2 + 7 unequal charges on the sphere S² with the long-range repulsion −r

9 classical particles lie on the unit sphere in ℝ³: 2 of kind A with charge q = 1 and 7 of kind B with charge q = 2. A pair at chord distance r has the energy qq′ times −r. Enclose the lowest total energy E₀.

Bounds are rounded outwards (lower ones down, upper ones up). Unless stated otherwise, gaps come from the printed bounds, and shares of the gap are rounded so that they add up.

With t = x·y = 1 − r²/2, two unit charges have f(t) = −(2 − 2t)^(1/2). The zonal polynomials of S² are P₁ = t, P₂ = (3t² − 1)/2, P₃ = (5t³ − 3t)/2, P₄ = (35t⁴ − 30t² + 3)/8, … By the addition theorem, Σ_ij z_i z_j P_k(t_ij) ≥ 0 for any weights z.

First take z = q. Then any h = Σ c_k P_k ≤ f with c₁, c₂, … ≥ 0 gives E₀ ≥ [256c₀ − 30h(1)]/2, as Σq = 16 and Σq² = 30. That is the Delsarte–Yudin problem for M = 128/15 ≈ 8.533 equal particles. If their low multipoles vanished, a particle's partners would have Σ t^j = M⟨t^j⟩ − 1, with the uniform average ⟨t^j⟩, that is −1, 1.8444, −1, 0.7067, … The best h of degree m touches f at the nodes t of their Gauss or Radau rule, with weights w, and proves 15 Σ w f. The table uses the unrounded t and w.
m | t (w) | f(t) | lower bound
1 | −0.133 (7.53) | −1.505 | −170.09
2 | −1 (1.75), 0.129 (5.79) | −2.000, −1.320 | −166.958
3 | −0.705 (3.08), 0.264 (4.45) | −1.847, −1.213 | −166.3988

A single h touches f at the same t for all pairs, whatever their charges. Instead give pairs of the kinds a and b their own h_ab = c_ab + Σ G_k[a, b] P_k ≤ f. If the matrices G_k are positive semidefinite, each multipole term T_k = ½ Σ_ij q_i q_j G_k[a_i, a_j] P_k(t_ij) is nonnegative, and E is a constant plus Σ_pairs qq′(f − h_ab) + Σ T_k. A certificate of degree 3, checked in interval arithmetic, is
h_AA = −1.34845 + 0.7758 P₁ + 0.1518 P₂ + 0.049 P₃
h_AB = −1.34997 + 0.7603 P₁ + 0.1351 P₂ + 0.0329 P₃
h_BB = −1.35484 + 0.7452 P₁ + 0.1203 P₂ + 0.0221 P₃
The G_k pass an exact positivity test, with determinants 7.0×10⁻⁵, 9.5×10⁻⁶, 4.9×10⁻⁷. The constant is qq′c_ab for each pair, less ½q² Σ_k G_k[a, a] for each particle:
E₀ ≥ 1 × (−1.34845) + 28 × (−1.34997) + 84 × (−1.35484) − 1 × 0.9766 − 14 × 0.8876 = −166.35717.

Semidefinite programs give the best certificates. The middle columns are the dual optimum's nearest shell with at least 0.05 partners, as t (partners), and are uncertified.
degree | A around A | A around B | B around B | lower bound | seconds
1 | 0.0003 (1) | −0.074 (2) | −0.154 (6) | −170.06 | 0.05
2 | 0.335 (1) | 0.221 (1.48) | 0.093 (4.67) | −166.929 | 0.07
3 | 0.577 (1) | 0.398 (1.01) | 0.204 (3.78) | −166.3562 | 0.09
4 | 0.628 (0.51) | 0.406 (1.07) | 0.202 (3.75) | −166.3511 | 0.1
7 | −0.403 (0.99) | 0.414 (1.16) | 0.206 (3.58) | −166.3454 | 0.2
14 | 0.607 (0.22) | 0.411 (1.12) | 0.211 (3.56) | −166.3434 | 0.4

The best of 800 numerical descents (point group C2v) has its nearest pairs in these ranges (up to four in a row).
pairs | t (partners) | energy of all such pairs
A around A | −0.49 (1) | −1.7261
A around B | 0.45 to 0.39 (1.14), −0.51 (0.29), −0.72 (0.57) | −39.0019
B around B | 0.27 to 0.2 (2.57), 0.09 to 0.05 (1.14), −0.64 (1.14), −0.77 (0.57) | −125.5999
So −166.3434 ≤ E₀ ≤ −166.3279. Relative to the correlation energy (the 15.66 saved over random positions), the gap is 0.45% with a single h of degree 3, and with matrices 24% at degree 1, 3.8% at 2, 0.18% at 3, 0.15% at 4, 0.11% at 7 and 0.099% at 14.

From unrounded values, the last gap comes from f − h on BB pairs (24%), T₃ (24%), T₂ (14%), T₁₁ (12%) and other terms, each no larger (26% in all). In the degree-14 certificate, the top eigenvectors of G₁, G₂, …, times the charges, weight a B 1.95, 1.74, 1.26 times as much as an A, against the charge ratio 2.